The critical coupling of a confined well in three dimensions

A particle in three dimensions is kept in r < 1, with ∂ψ/∂n = −ψ at r = 1. It has H = p² − λv, with ħ = 1 and v = 2 − r. Enclose the coupling λ₁ above which it has a negative level.

Bounds are rounded outwards (lower ones down, upper ones up), and β is rounded up. Gaps and percentages come from the rounded numbers as printed.

The lowest state f is radial. Here ∇²f = f″ + 2f′/r, with weight r². The wall sets f′(1) = −f(1). Let G invert f ↦ −∇²f; here Grⁿ = (n + 3 − rⁿ⁺²)/((n + 2)(n + 3)). Then 1/λ₁ is the top eigenvalue of the positive Birman–Schwinger operator K = Gv. The trace of K is (Gv)(0) = 1 − 1/3 = 2/3, so λ₁ ≥ 3/2 = 1.5.

For f > 0 and g = Kf, −∇²g = vf, so Barta's inequality and the Rayleigh quotient of g give inf f/g ≤ λ₁ ≤ ∫vfg/∫vg². Integrals use ∫rⁿ = 1/(n + 3) with the weight.

With f = 3 − r², vf = 6 − 3r − 2r² + r³ and g = (1/60)h, where h = 102 − 60r² + 15r³ + 6r⁴ − 2r⁵.
  (102 − 60r² + 15r³ + 6r⁴ − 2r⁵)(f/g − 30/17) = 780r²/17 − 450r³/17 − 180r⁴/17 + 60r⁵/17 = (60/17)r³(r − 3/2)² + r²(780/17 − 585r/17) ≥ 0
  ∫vfh = 204 − 153/2 − 564/5 + 62 + 111/7 − 15 + 1 + 1 − 2/11 = 61119/770
  ∫vh² = 6936 − 2601 − 4896 + 3060 + 6588/7 − 1155 + 406/3 + 267/2 − 468/11 − 2 + 32/13 − 2/7 = 15084709/6006
So λ₁ ≥ 30/17 > 1.76470 and λ₁ ≤ 60·(61119/770)/(15084709/6006) < 1.89621.

By the trace, K's other eigenvalues are at most 2/3 − 15084709/28603692 ≤ 0.14 = β. This f has ∫vf² = 6 − 9/4 − 12/5 + 1 + 2/7 − 1/8 = 703/280, and Temple's inequality for K gives λ₁ ≥ (∫vfg − β∫vf²)/(∫vg² − β∫vfg) = (20373/15400 − 0.14·(703/280))/(15084709/21621600 − 0.14·(20373/15400)) > 1.89560.

So 1.89560 ≤ λ₁ ≤ 1.89621, a gap of 0.032% of λ₁ itself. Numerically (uncertified) λ₁ ≈ 1.895974. On the same scale the lower bounds 1.50000, 1.76470 and 1.89560 miss it by 21%, 6.9% and 0.020%, and the upper by 0.012%.